Testing the largest local energy for a quadratic-plus-sextic potential in three dimensions

(a) A particle in three dimensions has H = −∇² + V with V = 4r⁶ + r²/4 (ħ²/2m = 1). E₀ is its lowest energy. The ground state has no node, so work among radial states. Here ∇²ψ = ψ″ + 2ψ′/r, with weight r². Let φ > 0 have −φ′/φ = W, where W = r/2 − 3r³. Prove or refute the claim E₀ ≤ sup Hφ/φ.
(b) A particle in three dimensions has H = −∇² + V with V = 4r⁶ + r²/4 (ħ²/2m = 1). E₀ is its lowest energy with angular momentum ℓ = 1. Writing ψ = rYf(r), with Y a spherical harmonic, makes f a radial function in 5 dimensions, with ∇²f = f″ + 4f′/r and weight r⁴. Let φ > 0 stand for f and have −φ′/φ = W, where W = r/2 − 3r³. Prove or refute the claim E₀ ≤ sup Hφ/φ.
(c) A particle in three dimensions has H = −∇² + V with V = 4r⁶ + r²/4 (ħ²/2m = 1). E₀ is its lowest energy with angular momentum ℓ = 3. Writing ψ = r³Yf(r), with Y a spherical harmonic, makes f a radial function in 9 dimensions, with ∇²f = f″ + 8f′/r and weight r⁸. Let φ > 0 stand for f and have −φ′/φ = W, where W = r/2 − 3r³. Prove or refute the claim E₀ ≤ sup Hφ/φ.

Bounds are rounded outwards (lower ones down, upper ones up). Gaps and percentages come from the rounded numbers as printed.

(a) The local energy is U = Hφ/φ = V + div W − W², where div W = W′ + 2W/r. Here
  div W = 3/2 − 15r² and W² = 9r⁶ − 3r⁴ + r²/4
  U = −5r⁶ + 3r⁴ − 15r² + 3/2
  3/2 − U = 5r⁶ − 3r⁴ + 15r² = 5r²(r² − 3/10)² + 291r²/20 ≥ 0
so sup U ≤ 3/2 = 1.5. That would bound E₀ if φ were a trial state, but it is not normalizable.

The other half of Barta's inequality, E₀ ≥ inf U, holds for any other W too, and needs no decay. With W = ar, U = 4r⁶ + (1/4 − a²)r² + 3a, and inf U is largest near a = 2.31. For W = 2r,
  div W = 6 and W² = 4r²
  U = 4r⁶ − 15r²/4 + 6
  U − 9/2 = 4r⁶ − 15r²/4 + 3/2 = 4r²(r² − 1/2)² + 4(r² − 19/32)² + 23/256 ≥ 0
so E₀ ≥ 9/2 = 4.5. That exceeds 3/2, so the claim is false.

Upper bound. The state ψ = e^(−ar²/2) has ⟨rⁿ⁺²⟩/⟨rⁿ⟩ = (n + 3)/(2a), and kinetic energy 3a/2. So ⟨H⟩ = 3a/2 + 105/(2a³) + 3/(8a), which has a minimum near a = 3.22, and a = 3 gives E₀ ≤ 9/2 + 35/18 + 1/8 = 473/72 < 6.57.

So 4.50 ≤ E₀ ≤ 6.57, a gap of 33% of the zero-point energy. Numerically (uncertified) E₀ ≈ 6.262. On the same scale the lower bound misses it by 28%, and the upper by 4.9%.

(b) The local energy is U = Hφ/φ = V + div W − W², where div W = W′ + 4W/r. Here
  div W = 5/2 − 21r² and W² = 9r⁶ − 3r⁴ + r²/4
  U = −5r⁶ + 3r⁴ − 21r² + 5/2
  5/2 − U = 5r⁶ − 3r⁴ + 21r² = 5r²(r² − 2)² + 17r⁴ + r² ≥ 0
so sup U ≤ 5/2 = 2.5. That would bound E₀ if φ were a trial state, but it is not normalizable.

With W = ar, U = 4r⁶ + (1/4 − a²)r² + 5a, and inf U is largest near a = 2.96. For W = 3r,
  div W = 15 and W² = 9r²
  U = 4r⁶ − 35r²/4 + 15
  U − 10 = 4r⁶ − 35r²/4 + 5 = (r² − 5/6)²(4r² + 115/24) + (15/8)(r² − 17/18)² ≥ 0
so E₀ ≥ 10. That exceeds 5/2, so the claim is false.

Upper bound. The state f = e^(−ar²/2) has ⟨rⁿ⁺²⟩/⟨rⁿ⟩ = (n + 5)/(2a), and kinetic energy 5a/2. So ⟨H⟩ = 5a/2 + 315/(2a³) + 5/(8a), which has a minimum near a = 3.72, and a = 4 gives E₀ ≤ 10 + 315/128 + 5/32 = 1615/128 < 12.62.

So 10.00 ≤ E₀ ≤ 12.62, a gap of 22% of the height above the bottom of the well. Numerically (uncertified) E₀ ≈ 12.151. On the same scale the lower bound misses it by 18%, and the upper by 3.9%.

(c) The local energy is U = Hφ/φ = V + div W − W², where div W = W′ + 8W/r. Here
  div W = 9/2 − 33r² and W² = 9r⁶ − 3r⁴ + r²/4
  U = −5r⁶ + 3r⁴ − 33r² + 9/2
  9/2 − U = 5r⁶ − 3r⁴ + 33r² = 5r²(r² − 3/10)² + 651r²/20 ≥ 0
so sup U ≤ 9/2 = 4.5. That would bound E₀ if φ were a trial state, but it is not normalizable.

With W = ar, U = 4r⁶ + (1/4 − a²)r² + 9a, and inf U is largest near a = 3.96. For W = 4r,
  div W = 36 and W² = 16r²
  U = 4r⁶ − 63r²/4 + 36
  U − 191/8 = 4r⁶ − 63r²/4 + 97/8 = (r² − 5/4)²(4r² + 1) + 9(r² − 13/12)² ≥ 0
so E₀ ≥ 191/8 > 23.8. That exceeds 9/2, so the claim is false.

Upper bound. The state f = e^(−ar²/2) has ⟨rⁿ⁺²⟩/⟨rⁿ⟩ = (n + 9)/(2a), and kinetic energy 9a/2. So ⟨H⟩ = 9a/2 + 1287/(2a³) + 9/(8a), which has a minimum near a = 4.56, and a = 5 gives E₀ ≤ 45/2 + 1287/250 + 9/40 = 27873/1000 < 27.9.

So 23.8 ≤ E₀ ≤ 27.9, a gap of 15% of the height above the bottom of the well. Numerically (uncertified) E₀ ≈ 26.99. On the same scale the lower bound misses it by 12%, and the upper by 3.4%.